Order of two Bloch levels at X in a tetragonal lattice with space group P4̄

A particle in the infinite continuum has H = −∇² + V, with

V = −0.3 C₁ − 0.2 C₂ − 0.2 C₃ − 0.3 C₄
C₁ = cos z
C₂ = cos x cos z + cos y cos z
C₃ = cos x sin z − cos y sin z
C₄ = sin x sin y sin z

The coordinates are the phases bᵢ·r of the cell's reciprocal basis, so ∇² = ∂x² + ∂y² + 0.25∂z², with energies in units of ħ²b₁²/2m. Reciprocal vectors G = (h, j, l) have integer entries, and |G|² = h² + j² + 0.25l².

At Bloch vector k = (1/2, 0, 0), sector A is even under (x, y, z) → (−x, −y, z). Sector B is odd under (−x, −y, z). Bound their lowest levels, E_A and E_B, and Δ = E_B − E_A.

Bounds are rounded outwards (lower ones down, upper ones up), and each term in a sum's upper bound is rounded up. Percentages, and bounds on Δ for this V, come from the printed numbers.

Term by term V ≥ −(0.3×1 + 0.2×2 + 0.2×2 + 0.3×1) = −1.4, and subdividing the cell proves V ≥ v = −0.701.

Sector A has symmetrized waves of kinetic energy 0.25, 0.5, 0.5, …, of which eleven are needed.

function | kinetic energy t | mean square
f₁ = cos(x/2) | 0.25 | 1/2
f₂ = cos(x/2) cos z | 0.5 | 1/4
f₃ = cos(x/2) sin z | 0.5 | 1/4
f₄ = cos(x/2 + y) cos z | 1.5 | 1/4
f₅ = cos(x/2 + y) sin z | 1.5 | 1/4
f₆ = cos(x/2 − y) cos z | 1.5 | 1/4
f₇ = cos(x/2 − y) sin z | 1.5 | 1/4
f₈ = cos(3x/2) cos z | 2.5 | 1/4
f₉ = cos(3x/2) sin z | 2.5 | 1/4
f₁₀ = cos(3x/2 + y) sin z | 3.5 | 1/4
f₁₁ = cos(3x/2 − y) sin z | 3.5 | 1/4

C₁f₁ = f₂
C₂f₁ = (1/2) f₂ + (1/2) f₄ + (1/2) f₆ + (1/2) f₈
C₃f₁ = (1/2) f₃ − (1/2) f₅ − (1/2) f₇ + (1/2) f₉
C₄f₁ = −(1/4) f₅ + (1/4) f₇ − (1/4) f₁₀ + (1/4) f₁₁
Vf₁ = −0.4 f₂ − 0.1 f₃ − 0.1 f₄ + 0.175 f₅ − 0.1 f₆ + 0.025 f₇ − 0.1 f₈ − 0.1 f₉ + 0.075 f₁₀ − 0.075 f₁₁

So f₁ has energy θ = 0.25, and squared couplings (after normalization) w₂ = 0.4²/2 = 0.08, w₃ = 0.1²/2 = 0.005, w₄ = 0.1²/2 = 0.005, w₅ = 0.175²/2 = 0.0153125, w₆ = 0.1²/2 = 0.005, w₇ = 0.025²/2 = 0.0003125, w₈ = 0.1²/2 = 0.005, w₉ = 0.1²/2 = 0.005, w₁₀ = 0.075²/2 = 0.0028125 and w₁₁ = 0.075²/2 = 0.0028125. W = V − v is nonnegative with mean 0.701 in f₁, so Cauchy–Schwarz gives W ≥ |Wf₁⟩⟨Wf₁|/⟨f₁, Wf₁⟩ (Aronszajn). This rank-one term lifts the lowest level of −∇² + v from −0.451 to at least E, for any E between that and the next level, −0.201, at which Σ w/(t + v − E) ≤ 0.701²/(E + 0.451) − 0.701. At E = −0.26 the left side is 0.085/0.059 + 0.025625/1.059 + 0.01/2.059 + 0.005625/3.059 ≤ 1.441 + 0.025 + 0.005 + 0.002 = 1.473 and the right is at least 1.871, so E_A ≥ −0.26. V averages 0 in f₂, so f₁ + u f₂ has energy (0.25 − 0.4 u + 0.25 u²)/(1 + 0.5 u²), and u = 0.92 gives E_A ≤ 0.07.

Sector B starts at t = 0.25, 0.5, 0.5, …, of which eleven are needed.

function | t | mean square
g₁ = sin(x/2) | 0.25 | 1/2
g₂ = sin(x/2) sin z | 0.5 | 1/4
g₃ = sin(x/2) cos z | 0.5 | 1/4
g₄ = sin(x/2 + y) sin z | 1.5 | 1/4
g₅ = sin(x/2 + y) cos z | 1.5 | 1/4
g₆ = sin(x/2 − y) sin z | 1.5 | 1/4
g₇ = sin(x/2 − y) cos z | 1.5 | 1/4
g₈ = sin(3x/2) sin z | 2.5 | 1/4
g₉ = sin(3x/2) cos z | 2.5 | 1/4
g₁₀ = sin(3x/2 + y) sin z | 3.5 | 1/4
g₁₁ = sin(3x/2 − y) sin z | 3.5 | 1/4

C₁g₁ = g₃
C₂g₁ = −(1/2) g₃ + (1/2) g₅ + (1/2) g₇ + (1/2) g₉
C₃g₁ = −(1/2) g₂ − (1/2) g₄ − (1/2) g₆ + (1/2) g₈
C₄g₁ = (1/4) g₄ − (1/4) g₆ − (1/4) g₁₀ + (1/4) g₁₁
Vg₁ = 0.1 g₂ − 0.2 g₃ + 0.025 g₄ − 0.1 g₅ + 0.175 g₆ − 0.1 g₇ − 0.1 g₈ − 0.1 g₉ + 0.075 g₁₀ − 0.075 g₁₁

Here θ = 0.25, and w₂ = 0.1²/2 = 0.005, w₃ = 0.2²/2 = 0.02, w₄ = 0.025²/2 = 0.0003125, w₅ = 0.1²/2 = 0.005, w₆ = 0.175²/2 = 0.0153125, w₇ = 0.1²/2 = 0.005, w₈ = 0.1²/2 = 0.005, w₉ = 0.1²/2 = 0.005, w₁₀ = 0.075²/2 = 0.0028125 and w₁₁ = 0.075²/2 = 0.0028125. Now W has mean 0.701, and E = −0.22 lies between −0.451 and −0.201. The sum is 0.025/0.019 + 0.025625/1.019 + 0.01/2.019 + 0.005625/3.019 ≤ 1.316 + 0.026 + 0.005 + 0.002 = 1.349, against 0.701²/0.231 − 0.701 ≥ 1.426, so E_B ≥ −0.22. V averages 0 in g₃, so g₁ + u g₃ has energy (0.25 − 0.2 u + 0.25 u²)/(1 + 0.5 u²), and u = 0.64 gives E_B ≤ 0.19.

So far −0.29 ≤ Δ ≤ 0.45, which leaves the order open. Now let P project on a sector's n functions of least kinetic energy, listed above or not. Ritz's upper bound ignores the rest. Schur's lower bound keeps the couplings to them, but lowers V to −0.701 among them. Aronszajn's lowers W = V + 0.701 ≥ 0 to WP(PWP)⁻¹PW, and also bounds the second level, which Temple's inequality needs.

sector | n | Ritz (upper) | Schur | Aronszajn | Temple | (upper − best lower)/splitting | time
A | 1 | 0.25 | −0.35 | −0.26 | no bound | 430% | 4 ms
A | 3 | 0.058 | −0.003 | 0.006 | −0.154 | 44% | 5 ms
A | 7 | 0.046 | 0.012 | 0.015 | −0.061 | 26% | 5 ms
A | 16 | 0.0295 | 0.0225 | 0.0228 | −0.0096 | 5.7% | 6 ms
A | 40 | 0.024179 | 0.024096 | 0.024097 | 0.023187 | 0.069% | 10 ms
A | 95 | 0.0241082 | 0.0241057 | 0.0241057 | 0.0240583 | 0.0021% | 25 ms
A | 222 | 0.02410594 | 0.02410593 | 0.02410593 | 0.02410587 | 8.4×10⁻⁶% | 0.1 s
B | 1 | 0.25 | −0.26 | −0.22 | no bound | 396% | 4 ms
B | 3 | 0.174 | 0.119 | 0.124 | −0.041 | 42% | 4 ms
B | 7 | 0.168 | 0.123 | 0.128 | 0.026 | 34% | 5 ms
B | 16 | 0.1480 | 0.1409 | 0.1411 | 0.1022 | 5.8% | 5 ms
B | 40 | 0.142733 | 0.142646 | 0.142647 | 0.141472 | 0.073% | 10 ms
B | 95 | 0.1426588 | 0.1426563 | 0.1426563 | 0.1425998 | 0.0021% | 25 ms

Hence 0.11855036 ≤ Δ ≤ 0.11855287, and A is lower. Among all the levels at this k (uncertified), E_A is band 1 and E_B is band 2.

First-order perturbation theory gives Δ = 0, missing the splitting. Second order gives 0.25 − 0.085/0.25 − 0.025625/1.25 − 0.01/2.25 − 0.005625/3.25 ≈ −0.1167 for A, which is provably too low, by about 119% of |Δ|. For B it gives 0.25 − 0.025/0.25 − 0.025625/1.25 − 0.01/2.25 − 0.005625/3.25 ≈ 0.1233, which is provably too low, by about 16% of |Δ|.

With λV in place of V, the two unrounded second-order sums predict Δ ≈ 0.24 λ².

λ | predicted | certified Δ
−1 | 0.240 | [0.118, 0.119]
0.25 | 0.0150 | [0.0136, 0.0137]
0.5 | 0.0600 | [0.0449, 0.0450]
1 | 0.240 | [0.118, 0.119]
2 | 0.960 | [0.254, 0.255]
4 | 3.84 | [0.484, 0.485]